Delsarte–Yudin bounds for 128 particles on the sphere S⁴ with the Riesz repulsion 1/r⁴

N = 128 classical particles lie on the unit sphere in ℝ⁵, and r is the chord between two. The energy E sums 1/r⁴ over all 8128 pairs, and E₀ is its minimum.

Bounds are rounded outwards (lower ones down, upper ones up). Gaps come from the printed bounds.

With t = x·y = 1 − r²/2, a pair has f(t) = 1/(2 − 2t)². The zonal polynomials of S⁴ are P₁ = t, P₂ = (5t² − 1)/4, P₃ = (7t³ − 3t)/4, P₄ = (21t⁴ − 14t² + 1)/8, P₅ = (33t⁵ − 30t³ + 5t)/8, P₆ = (429t⁶ − 495t⁴ + 135t² − 5)/64, P₇ = (715t⁷ − 1001t⁵ + 385t³ − 35t)/64, … By the addition theorem, each structure factor S_k = 1 + (1/64) Σ_pairs P_k(t) is a sum of squares. For h = Σ c_k P_k,
E = 8192 c₀ − 64 h(1) + Σ_pairs (f − h) + 64 Σ_(k≥1) c_k S_k,
so E₀ ≥ 8192 c₀ − 64 h(1) if h ≤ f and c₁, c₂, … ≥ 0.

Where should h touch f? The uniform moments are ⟨t^j⟩ = 0, 1/5, 0, 3/35, 0, 1/21, 0, 1/33, 0, … If S₁ to S_m vanished, a particle's 127 partners would have Σ t^j = 128⟨t^j⟩ − 1 = −1, 123/5, −1, 349/35, −1, 107/21, −1, 95/33, −1, … up to j = m. Rule m, the Gauss or Radau quadrature for these sums, puts w partners at each root t of a polynomial. As f's derivatives are nonnegative, its Hermite interpolant there is an h ≤ f. Each has c_k ≥ 0, and proves E₀ ≥ 64 Σ w f. The last column is the rule's own 1 + Σ w P_(m+1)(t), which no real configuration can make negative. All entries are calculated from the unrounded t and w.
m | polynomial | t (w) | f(t) | lower bound | S_(m+1)
1 | 127t + 1 | −0.008 (127) | 0.2461 | 2000 | −31
2 | (t + 1)(315t − 59) | −1 (20.88), 0.187 (106.12) | 0.06250, 0.3785 | 2654 | −34
3 | 305t² + 10t − 59 | −0.457 (62.27), 0.424 (64.73) | 0.1178, 0.7528 | 3588 | −14
4 | (t + 1)(413t² − 98t − 59) | −1 (6.12), −0.278 (72.09), 0.515 (48.8) | 0.06250, 0.1532, 1.062 | 4047 | −14
5 | 378t³ + 35t² − 152t − 5 | −0.666 (28.09), −0.033 (66.12), 0.606 (32.78) | 0.09004, 0.2344, 1.614 | 4540 | −6.7
6 | (t + 1)(1029t³ − 203t² − 343t + 29) | −1 (2.32), −0.531 (38.73), 0.082 (59.66), 0.646 (26.28) | 0.06250, 0.1067, 0.2968, 1.993 | 4759 | −6.1
7 | 819t⁴ + 210t³ − 476t² − 70t + 29 | −0.785 (12.8), −0.342 (43.67), 0.195 (49.24), 0.676 (21.29) | 0.07847, 0.1387, 0.3857, 2.380 | 4911.0 | −1.9
8 | (t + 1)(957t⁴ + 72t³ − 522t² − 24t + 29) | −1 (0.81), −0.709 (17.45), −0.275 (43.16), 0.227 (45.43), 0.682 (20.16) | 0.06250, 0.08556, 0.1537, 0.4186, 2.480 | 4939.4 | 1.5
At m = 9, 759t⁵ + 1155t⁴ − 270t³ − 630t² − 25t + 35 has a root outside (−1, 1). Rule 8 has S₁₀ = 7.4, S₁₁ = −1.3, S₁₂ = −2.1, S₁₃ = 0.84, S₁₄ = 2.2.

For an explicit h of degree 7, round the nodes to −0.78, −0.78, −0.34, −0.34, 0.19, 0.19, 0.68, 0.68 (doubled where h is tangent). Calculated unrounded and shown to 5 decimals, f's divided differences are
order 0: 0.0789, 0.0789, 0.13923, 0.13923, 0.38104, 0.38104, 2.44141, 2.44141
order 1: 0.08866, 0.1371, 0.2078, 0.45625, 0.94084, 4.20483, 15.25879
order 2: 0.1101, 0.16069, 0.46876, 0.91433, 6.66121, 22.5591
order 3: 0.11496, 0.3176, 0.8407, 5.6342, 32.44468
order 4: 0.2089, 0.53928, 4.69951, 26.28478
order 5: 0.34059, 2.84948, 21.16203
order 6: 1.71841, 12.54285
order 7: 7.41399
h = 0.0789 + 0.08866(t + 0.78) + 0.1101(t + 0.78)² + 0.11496(t + 0.78)²(t + 0.34) + 0.2089(t + 0.78)²(t + 0.34)² + 0.34059(t + 0.78)²(t + 0.34)²(t − 0.19) + 1.71841(t + 0.78)²(t + 0.34)²(t − 0.19)² + 7.41399(t + 0.78)²(t + 0.34)²(t − 0.19)²(t − 0.68)
= 0.24053 + 0.53732t + 1.05138t² + 0.38235t³ − 2.33985t⁴ + 1.34897t⁵ + 10.46693t⁶ + 7.41399t⁷
= 0.74867 + 2.1457 P₁ + 3.39934 P₂ + 4.03002 P₃ + 3.70948 P₄ + 2.84329 P₅ + 1.5615 P₆ + 0.66363 P₇.
Here f − h = (t + 0.78)²(t + 0.34)²(t − 0.19)²(t − 0.68)² f⁽⁸⁾(ξ)/40320 ≥ 0, h(1) = 19.1016 and E₀ ≥ 4910.

Rule 8 violates S₁₁ ≥ 0. Linear programs go further, with h ≤ f proved in interval arithmetic.
degree | k > 8 held at S_k ≈ 0 | nearest shells t (w) with w ≥ 0.01, uncertified | lower bound | next S_k ≤ −0.002 (k ≤ 26) | seconds
11 | 11 | −0.267 (42.67), 0.23 (45.04), 0.683 (20.09) | 4940.8 | S₁₂ = −3.2 | 0.06
12 | 11, 12 | −0.17 (30.49), 0.247 (41.81), 0.685 (19.73) | 4947.1 | S₁₃ = −1.8 | 0.07
13 | 11, 12, 13 | −0.071 (23.39), 0.263 (38.11), 0.686 (19.47) | 4950.9 | S₁₄ = −0.85 | 0.08
14 | 11, 12, 13, 14 | −0.026 (21.85), 0.27 (36.05), 0.686 (19.37) | 4952.2 | S₁₇ = −0.10 | 0.07
26 | 11, 12, 13, 14, 21 | −0.021 (21.47), 0.271 (35.89), 0.686 (19.37) | 4952.2 | – | 0.1

The best of 1000 numerical descents has, numerically, 86 kinds of site, with t from −0.989 to 0.776. Its verified energy gives 4952.2 ≤ E₀ ≤ 5004.4. Relative to the upper bound, the gap is 60% at degree 1, 47% at 2, 28% at 3, 19% at 4, 9.3% at 5, 4.9% at 6, 1.9% at 7, 1.3% at 8, 1.3% at 11, 1.1% at 12, 1.1% at 13, 1.0% at 14 and 1.0% at 26.

Of the remaining gap of 52.2, Σ (f − h) supplies 55.9% (all shares are uncertified, and from unrounded values). Here the trial's pairs are assigned to the relaxed optimum's nearest shell in t:
r | partners, relaxed | partners, trial | share of gap
0.792 | 19.4 | 19.92 | 48.2%
1.208 | 35.9 | 35.75 | 6.9%
1.429 | 21.5 | 22.25 | 0.3%
1.625 | 19.7 | 15.39 | under 0.1%
1.659 | 14.3 | 18.19 | 0.1%
1.837 | 11.9 | 9.69 | 0.1%
1.918 | 3.95 | 5.52 | 0.2%
1.999 | 0.35 | 0.3 | 0.1%
The S_k supply 44.1%, with 9.7% from those that the next table leaves out. Forbidding P_k at degree 26 adds the last column to the relative gap. A 0 means zero within the solvers' tolerance.
k | c_k | relaxed S_k | trial S_k | share of gap | loss
1 | 2.22 | 0 | 1.0×10⁻⁵ | under 0.1% | 80%
2 | 3.59 | 0 | 0.00075 | 0.3% | 54%
6 | 2.07 | 0 | 0.019 | 4.7% | 7.4%
7 | 0.987 | 0 | 0.040 | 4.9% | 3.0%
8 | 0.281 | 0 | 0.37 | 13.0% | 0.21%
9 | 0 | 2.7 | 3.1 | 0% | 0
10 | 0 | 4.3 | 2.4 | 0% | 0
11 | 0.0804 | 0 | 0.55 | 5.4% | 0.093%
12 | 0.116 | 0 | 0.43 | 6.1% | 0.23%

No slack term can exceed the gap, so a ground state has every r ≥ 0.34 (by interval bounds on the last f − h; the trial's least is 0.669) and S₁ ≤ 52.2/(64c₁) ≤ 0.37, or |Σx| ≤ 6.9.